Cutting a 15-site piece of the square lattice into fragments: lower bounds in the Hubbard model

The sites, with one orbital each, lie on a square grid:

 1   2
 3   4   5   6
     7       8   9
    10  11  12  13
            14  15

The 18 nearest-neighbour bonds are 1–2, 3–4–5–6, 8–9, 10–11–12–13, 14–15, 1–3, 2–4, 4–7, 6–8, 7–10, 8–12, 9–13, 12–14 and 13–15. The Hamiltonian is H = −t Σ hᵢⱼ + U Σ nᵢ↑nᵢ↓, where hᵢⱼ = Σσ (c†ᵢσ cⱼσ + h.c.) hops along a bond. Here t = 1 and U = 6, so energies are in units of t.

We bound E₀, the lowest energy of this finite lattice model with 14 electrons, using interacting pieces of at most six sites.

Bounds are rounded outwards (lower ones down, upper ones up, after a tiny safety margin that can shift even round values), unless marked “about”. Gaps and percentages come from the printed numbers.

From above, the best determinant found, which breaks spin symmetry with |n↑ − n↓| up to 0.90, gives −6.515 and a matrix-product state of bond dimension 200 gives E₀ ≤ −8.373, with a hopping energy of −13.1. For a lower bound, put xᵢ = nᵢ − 1 and qᵢ = xᵢ²/2. Since Σxᵢ = −1, the on-site terms equal 6Σqᵢ − 3, and any multiple μ(Σxᵢ + 1) can be subtracted. If H is cut into pieces, E₀ is at least the sum of their lowest eigenvalues, each taken over all electron numbers N and spins S (Anderson's bound).

Start with the bonds. Each term is shared equally among those of the 18 pieces that contain it. Here μ = −3. Like pieces share a row.

piece | how many | N, S | energy ≥
−h₁₂ + 3(q₁ + q₂) + (3/2)(x₁ + x₂) | 6 | 1, 1/2 or 2, 0 | −1.0001
−h₂₄ + 3q₂ + (3/2)q₄ + (3/2)x₂ + (3/4)x₄ | 6 | 2, 0 | −1.2123
−h₆₈ + 3q₆ + 2q₈ + (3/2)x₆ + x₈ | 4 | 2, 0 | −1.1249
−h₈,₁₂ + 2q₈ + (3/2)q₁₂ + x₈ + (3/4)x₁₂ | 2 | 2, 0 | −1.3142

So E₀ ≥ −6×1.0001 − 6×1.2123 − 4×1.1249 − 2×1.3142 = −20.4024. The pieces' ground states disagree: ⟨q₈⟩ is 0.122 in {6, 8} but 0.151 in {8, 12} (the symmetry-averaged trial state has 0.121). Moving a little of a term to the piece where it contributes the higher energy raises the sum.

The next table tunes the shares, then adds a free-electron piece that spans the whole graph (its minimum is −Σ|one-electron levels|), and then lets overlapping pieces trade terms Sᵢ·Sⱼ, xᵢxⱼ and longer hops that cancel in the sum. Each entry has its own tuned μ. A linking piece is a bond that those rings miss, with its neighbours if that makes at most six.

pieces | how many | sites in each | equal | tuned | free piece | trades | gap/hopping energy | seconds
bonds | 18 | 2 | −20.41 | −20.28 | −15.50 | −15.50 | 54% | 1.5
stars (a site and its neighbours) | 15 | 3–5 | −12.70 | −11.27 | −11.27 | −11.15 | 21% | 5.8
connected triples | 29 | 3 | −14.54 | −13.35 | −12.94 | −12.64 | 33% | 6.1
squares with linking pieces | 10 | 4–6 | −11.58 | −10.16 | −10.16 | −9.91 | 12% | 19
connected sets of four | 45 | 4 | −13.90 | −10.53 | −10.53 | −10.26 | 14% | 30
fused squares (joined in pairs where they share a bond) with linking pieces | 9 | 4–6 | −11.22 | −9.76 | −9.76 | −9.54 | 8.9% | 21

For the fused squares with linking pieces, the three steps remove 51%, 0% and 8% of the equal shares' gap. Without the free piece, the tuned bonds do worse than simply dropping U, which gives about −19.02.

Here is a whole certificate on the fused squares with linking pieces, with the shares from the column “tuned” rounded. Here μ = −1.7, which leaves a constant of −1.3. One piece is left with no terms. A piece's slack is its mean in the trial state less its bound.

piece | copies | N, S | energy ≥ | slack
−(h₁₂ + h₁₃) − 0.4(h₂₄ + h₃₄) + 6q₁ + 4.8(q₂ + q₃) + 0.3q₄ + 1.7x₁ + 1.4(x₂ + x₃) + 0.2x₄ | 1 | 3, 1/2 | −1.285 | 0.137
−0.2(h₂₄ + h₃₄ + h₄₇ + h₅₆) − 0.4h₄₅ + 0.4(q₂ + q₃ + q₆) + 1.8(q₄ + q₅) + 0.5q₇ + 0.1(x₂ + x₃ + x₇) + 0.5(x₄ + x₅) + 0.2x₆ | 1 | 5, 3/2 | −0.609 | 0.160
−0.4(h₂₄ + h₃₄ + h₇,₁₀) − 0.5h₄₅ − 0.8h₄₇ + 0.8(q₂ + q₃) + 3.7q₄ + 1.2q₅ + 3.8q₇ + 0.9q₁₀ + 0.2(x₂ + x₃) + 0.9x₄ + 0.3x₅ + x₇ + 0.4x₁₀ | 1 | 5, 1/2 | −1.201 | 0.295
−0.1h₄₅ − 0.3h₅₆ − 0.2h₆₈ + 0.2q₄ + 1.6(q₅ + q₆) + 0.3q₈ + 0.1(x₄ + x₈) + 0.4(x₅ + x₆) | 1 | 3, 1/2 | −0.320 | 0.081
−0.5h₅₆ − 0.8h₆₈ − 0.3(h₈₉ + h₈,₁₂) + 1.4q₅ + 4q₆ + 3.5q₈ + 0.8q₉ + 0.4q₁₂ + 0.5x₅ + 1.1x₆ + 0.8x₈ + 0.2x₉ + 0.1x₁₂ | 1 | 5, 1/2 | −0.956 | 0.240
−0.6h₇,₁₀ − 0.8h₁₀,₁₁ − 0.4h₁₁,₁₂ + 1.7q₇ + 4.7q₁₀ + 3.7q₁₁ + 0.8q₁₂ + 0.6x₇ + 1.1(x₁₀ + x₁₁) + 0.3x₁₂ | 1 | 4, 0 | −0.956 | 0.183
−0.7(h₈₉ + h₁₂,₁₄) − 0.4h₈,₁₂ − (h₉,₁₃ + h₁₃,₁₅ + h₁₄,₁₅) − 0.8h₁₂,₁₃ + 1.9q₈ + 5.2q₉ + 2.1q₁₂ + 5.9q₁₃ + 5.5q₁₄ + 6q₁₅ + 0.7(x₈ + x₁₂) + 1.5x₉ + 1.7(x₁₃ + x₁₅) + 1.6x₁₄ | 1 | 5, 1/2 | −2.403 | 0.186
−0.3(h₈,₁₂ + h₁₂,₁₄) − 0.2(h₁₀,₁₁ + h₁₂,₁₃) − 0.6h₁₁,₁₂ + 0.3q₈ + 0.4q₁₀ + 2.3q₁₁ + 2.7q₁₂ + 0.1q₁₃ + 0.5q₁₄ + 0.1(x₈ + x₁₄) + 0.2x₁₀ + 0.6(x₁₁ + x₁₂) | 1 | 5, 3/2 | −0.833 | 0.208

So E₀ ≥ −1.3 − 1.285 − 0.609 − 1.201 − 0.320 − 0.956 − 0.956 − 2.403 − 0.833 = −9.863. The slacks add up to 1.490, which is this certificate's gap, and 20% of that lies in the piece on {2, 3, 4, 5, 7, 10}. The best entry in the table of all the cuts gives −9.54 ≤ E₀ ≤ −8.373.